Certifying the spin gap of a C₉H₇ radical with one triangle and one square in the Hubbard model

The molecule is C₉H₇, with the SMILES [CH2]C1=CC(=C2C=C2)C1=C. Its nine carbons, numbered in that order, have one π orbital each, and the 10 bonds are 1–2–…–7, 8–9, 2–8, 4–8 and 5–7. The Hamiltonian is H = −t Σ hᵢⱼ + U Σ nᵢ↑nᵢ↓, where hᵢⱼ = Σσ (c†ᵢσ cⱼσ + h.c.) hops along a bond. Here t = 1 and U = 1.5, so energies are in units of t.

For nine π electrons in this finite lattice model, E(S) is the lowest energy with total spin S. Which spin lies lowest, and by how much?

Bounds are rounded outwards (lower ones down, upper ones up). Gaps and percentages come from the rounded numbers.

The Hückel levels are −2.468, −1.946, −0.807, −0.603, 0.351, 0.772, 1, 1.334 and 2.368, so nine free electrons leave an open shell, with one in the orbital at 0.351. Atom by atom, the frontier orbital is (0.52, −0.18, −0.53, 0.37, 0.33, −0.24, −0.24, 0.07, −0.21) at 0.351. The odd ring on atoms 5, 6 and 7 puts the graph outside Lieb's theorem. The table has the first four of the five possible spins.

S | multiplets | free electrons | E(S) ≤ (numerical eigenvector)
1/2 | 8,820 | −11.30 | −8.289
3/2 | 5,760 | −9.92 | −7.284
5/2 | 1,215 | −8.12 | −6.102
7/2 | 80 | −4.84 | −3.655

The trial states suggest Δ = E(3/2) − E(1/2) ≈ 1.005, but a positive lower bound on Δ needs a lower bound on E(3/2) above −8.289. We minimize ⟨H⟩ over moments for which ⟨A†B⟩ is a positive semidefinite matrix, and verify the dual solution in interval arithmetic. The sector enters as ⟨A†Z⟩ = 0 for Z = Σnᵢ − 9 and the total Sᶻ − S and S⁺, which annihilate a multiplet's top state. Moments are averaged over the symmetry (6↔7). Rung 0 draws A and B from 1, cᵢσ, nᵢ, nᵢ↑nᵢ↓, cᵢ↑cᵢ↓ and the spins Sᵢ, and each later rung adds a family, all together with adjoints, spin-rotated images and i ↔ j.

rung | added | moments | seconds | E(1/2) ≥ | E(3/2) ≥ | Δ ≥ | Δ ≤
0 | – | 398 and 398 | 0.5 | −10.930 | −9.734 | −1.445 | 3.646
1 | nᵢ↓cᵢ↑ on the 9 atoms | 570 and 570 | 0.9 | −8.572 | −7.641 | 0.648 | 1.288
2 | Sᶻᵢcⱼ↑ + S⁻ᵢcⱼ↓ on the 10 bonds | 1263 and 1263 | 4.9 | −8.384 | −7.444 | 0.845 | 1.100
3 | Sᶻᵢcₖ↑ + S⁻ᵢcₖ↓ on the 10 pairs i, k two bonds apart | 2501 and 2501 | 25 | −8.353 | −7.409 | 0.880 | 1.069
4 | c†ᵢσ cⱼσ′ and cᵢσ cⱼσ′ on the 10 bonds | 3272 and 3272 | 43 | −8.346 | −7.379 | 0.910 | 1.062

Rung 1 is the first to prove Δ > 0, and the last bracket is 15% as wide as the expected gap. For the other spins, rung 1 without the condition on S⁺ gives E(S) ≥ −6.258 for all S ≥ 5/2. So the ground state is a doublet, and these bounds put every other spin at least 0.910 higher. The differences of each rung's two lower bounds, 0.931, 0.940, 0.944 and 0.967 from rung 1 on, are only estimates. At rung 2, a rotation-invariant mixture with only ⟨S²⟩ ≥ 15/4 has 632 moments and gives E(3/2) ≥ −8.438, a loss of 0.994. Keeping Sᶻ = 3/2 but dropping the condition on S⁺ gives −7.444, with no loss at these digits.

Some uncertified moments at rung 4, beside the symmetry-averaged trial states', are:

moment | S = 1/2, optimum | S = 1/2, trial | S = 3/2, optimum | S = 3/2, trial
⟨Sᶻ₁⟩ | 0.178 | 0.188 | 0.248 | 0.244
⟨Sᶻ₂⟩ | −0.021 | −0.029 | 0.015 | −0.021
⟨Sᶻ₃⟩ | 0.172 | 0.185 | 0.314 | 0.350
⟨Sᶻ₄⟩ | 0.020 | 0.016 | 0.108 | 0.050
⟨Sᶻ₅⟩ | 0.087 | 0.094 | 0.084 | 0.112
⟨Sᶻ₆⟩ | 0.024 | 0.025 | 0.115 | 0.033
⟨Sᶻ₈⟩ | 0.011 | 0.010 | 0.167 | 0.245
⟨Sᶻ₉⟩ | 0.003 | −0.014 | 0.336 | 0.455
⟨h₁₂⟩ | 1.415 | 1.431 | 1.229 | 1.310
⟨h₂₃⟩ | 0.996 | 1.001 | 0.916 | 0.827
⟨h₂₈⟩ | 0.630 | 0.612 | 0.808 | 0.887
⟨h₃₄⟩ | 0.987 | 0.984 | 0.668 | 0.682
⟨h₄₅⟩ | 1.203 | 1.225 | 1.099 | 1.157
⟨h₄₈⟩ | 0.723 | 0.704 | 0.960 | 1.002
⟨h₅₆⟩ | 0.865 | 0.855 | 0.911 | 0.863
⟨h₆₇⟩ | 1.551 | 1.574 | 1.208 | 1.559
electrons per orbital at −0.603 | 1.919 | 1.929 | 1.232 | 1.267
electrons per orbital at 0.351 | 0.980 | 1.005 | 0.988 | 1.012
electrons per orbital at 0.772 | 0.098 | 0.075 | 0.731 | 0.979
electrons per orbital at 1.000 | 0.047 | 0.034 | 0.293 | 0.033
electrons per orbital at 1.334 | 0.047 | 0.045 | 0.065 | 0.059

For other values of U the first rungs give these lower bounds on Δ.

U | E(1/2) ≤ | E(3/2) ≤ | difference | rung 1 | rung 2 | rung 3
1 | −9.204 | −8.084 | 1.120 | 0.921 | 1.037 | 1.060
2 | −7.468 | −6.569 | 0.899 | 0.382 | 0.670 | 0.712
4 | −5.079 | −4.497 | 0.582 | −0.347 | 0.215 | 0.283
8 | −2.909 | −2.617 | 0.292 | −0.596 | 0.006 | 0.096
16 | −1.521 | −1.380 | 0.141 | −0.413 | −0.014 | 0.055